Is Seidl's plan optimal for four particles with a Gaussian repulsion?

On a continuous line, the unit cells from x = 0 to 8 have constant densities ρ = A 0.1, B 0.3, C 0.7, D 0.9, E 0.9, F 0.7, G 0.3, H 0.1. Pairs at distance d repel with w = exp(−d²/9). V is the least mean repulsion of any plan, a joint distribution of the 4 positions with density ρ.

Bounds on V are rounded outwards (lower ones down, upper ones up), and percentages come from the printed numbers. Numbers after “at least” are rounded down, and those after “within” up, as is the constant κ.

With ∫xρ = 16 and ∫x²ρ ≈ 74.133, the mean d² of a pair is at most (2/3)(74.133 − 256/4) ≈ 6.755, which would need a fixed centre of mass. As w is falling and convex in d², V ≥ 2.832.

The running totals of ρ are 0.1, 0.4, 1.1, 2, 2.9, 3.6, 3.9, 4. Seidl's plan puts particles where they reach t, t + 1, t + 2 and t + 3, for t uniform in (0, 1), moving linearly through
t | positions | repulsion, at the unrounded positions
0 | 0, 2.86, 4, 5.14 | 2.915
0.1 | 1, 3, 4.11, 5.29 | 3.402
0.4 | 2, 3.33, 4.44, 5.71 | 3.792
0.6 | 2.29, 3.56, 4.67, 6 | 3.792
0.9 | 2.71, 3.89, 5, 7 | 3.402
1 | 2.86, 4, 5.14, 8 | 2.915
Integrating over t gives V ≤ 3.54392. The plan would be optimal if w were convex in d, but w is concave below d ≈ 2.12. The tangent at d = 3.37 stays under w down to 0, and using it on that stretch makes w convex and gives V ≥ 3.18311. The two differ because neighbours come within 1.12.

A plan on cell centres becomes a continuous one, with the same distances, when all particles slide together across their cells. This one gives V ≤ 3.552:
probability | cells | d | repulsion, rounded
0.1 | ADEF | 3, 4, 5, 1, 2, 1 | 0.3679 + 0.1690 + 0.0622 + 0.8948 + 0.6412 + 0.8948 = 3.0299
0.3 | BDEF | 2, 3, 4, 1, 2, 1 | 0.6412 + 0.3679 + 0.1690 + 0.8948 + 0.6412 + 0.8948 = 3.6089
0.1 | CCFF | 0, 3, 3, 3, 3, 0 | 1.0000 + 0.3679 + 0.3679 + 0.3679 + 0.3679 + 1.0000 = 3.4716
0.1 | CDEF | 1, 2, 3, 1, 2, 1 | 0.8948 + 0.6412 + 0.3679 + 0.8948 + 0.6412 + 0.8948 = 4.3347
0.3 | CDEG | 1, 2, 4, 1, 3, 2 | 0.8948 + 0.6412 + 0.1690 + 0.8948 + 0.3679 + 0.6412 = 3.6089
0.1 | CDEH | 1, 2, 5, 1, 4, 3 | 0.8948 + 0.6412 + 0.0622 + 0.8948 + 0.1690 + 0.3679 = 3.0299

For a lower bound, take any plan and round each coordinate up or down at random, independently and without bias, to a mesh of spacing h. That adds a variance of h²/6 on average, so if w″ ≤ κ the repulsion rises by at most κh²/6 for each pair, or κh² in all. Here w″ peaks at d² = 13.5, and κ = 0.0992 suffices. Whatever the plan, each cell's weight goes equally to its ends, giving node occupations m. So for any potential u on the nodes, the rounded plan costs at least the mesh bound, Σmu + min(repulsion − Σu), minimized over all their configurations. For h = 1, with an optimal u rounded:
x = 0, 1, 2, 3, 4, 5, 6, 7, 8: m = 0.05, 0.2, 0.5, 0.8, 0.9, 0.8, 0.5, 0.2, 0.05; u = 0, 0.485, 1.138, 1.716, 1.952, 1.79, 1.212, 0.559, 0.074
Rounded down, Σmu is 5.9491 and the minimum is −2.5215, with particles at 1, 4, 5 and 5.

Finer meshes, with upper bounds from sliding plans across cells of side h (the best of which stands for V in gap/V), give
h | nodes | mesh bound | κh², rounded up | V ≥ | V ≤ | gap/V | time
1 | 9 | 3.427 | 0.100 | 3.327 | 3.552 | 6.4% | 0.02 s
1/2 | 17 | 3.475 | 0.025 | 3.450 | 3.509 | 1.7% | 0.02 s
1/4 | 33 | 3.4893 | 0.0062 | 3.4831 | 3.4973 | 0.41% | 0.08 s
1/8 | 65 | 3.4927 | 0.0016 | 3.4911 | 3.4949 | 0.11% | 0.5 s
1/16 | 129 | 3.49365 | 0.00039 | 3.49326 | 3.49417 | 0.026% | 6 s

In the finest mesh plan, particles can coincide, and the centre of mass has variance 0.10, against 0.24 in Seidl's. A particle's mean distance to its nearest neighbour, by its cell, is (uncertified)
cell | A | B | C | D | E | F | G | H
Seidl's plan | 2.43 | 1.67 | 1.22 | 1.11 | 1.11 | 1.22 | 1.67 | 2.43
mesh plan | 3.31 | 1.99 | 0.85 | 0.73 | 0.73 | 0.85 | 1.99 | 3.31

The best of these bounds are 3.49326 ≤ V ≤ 3.49417, so Seidl's plan is too high by at least 1.4%. Changing the range in w = exp(−d²/s), and taking the better of the mesh h = 1/8 and the bounds from Seidl's plan:
s | V ≥ | V ≤ | Seidl's plan | which is
1 | 0.59938 | 0.59952 | 0.59952 | within 0.024%, but not proved optimal
4 | 2.30214 | 2.30766 | 2.31765 | too high by at least 0.43%
25 | 4.7414 | 4.7436 | 4.8110 | too high by at least 1.4%
81 | 5.54068 | 5.54151 | 5.57765 | too high by at least 0.65%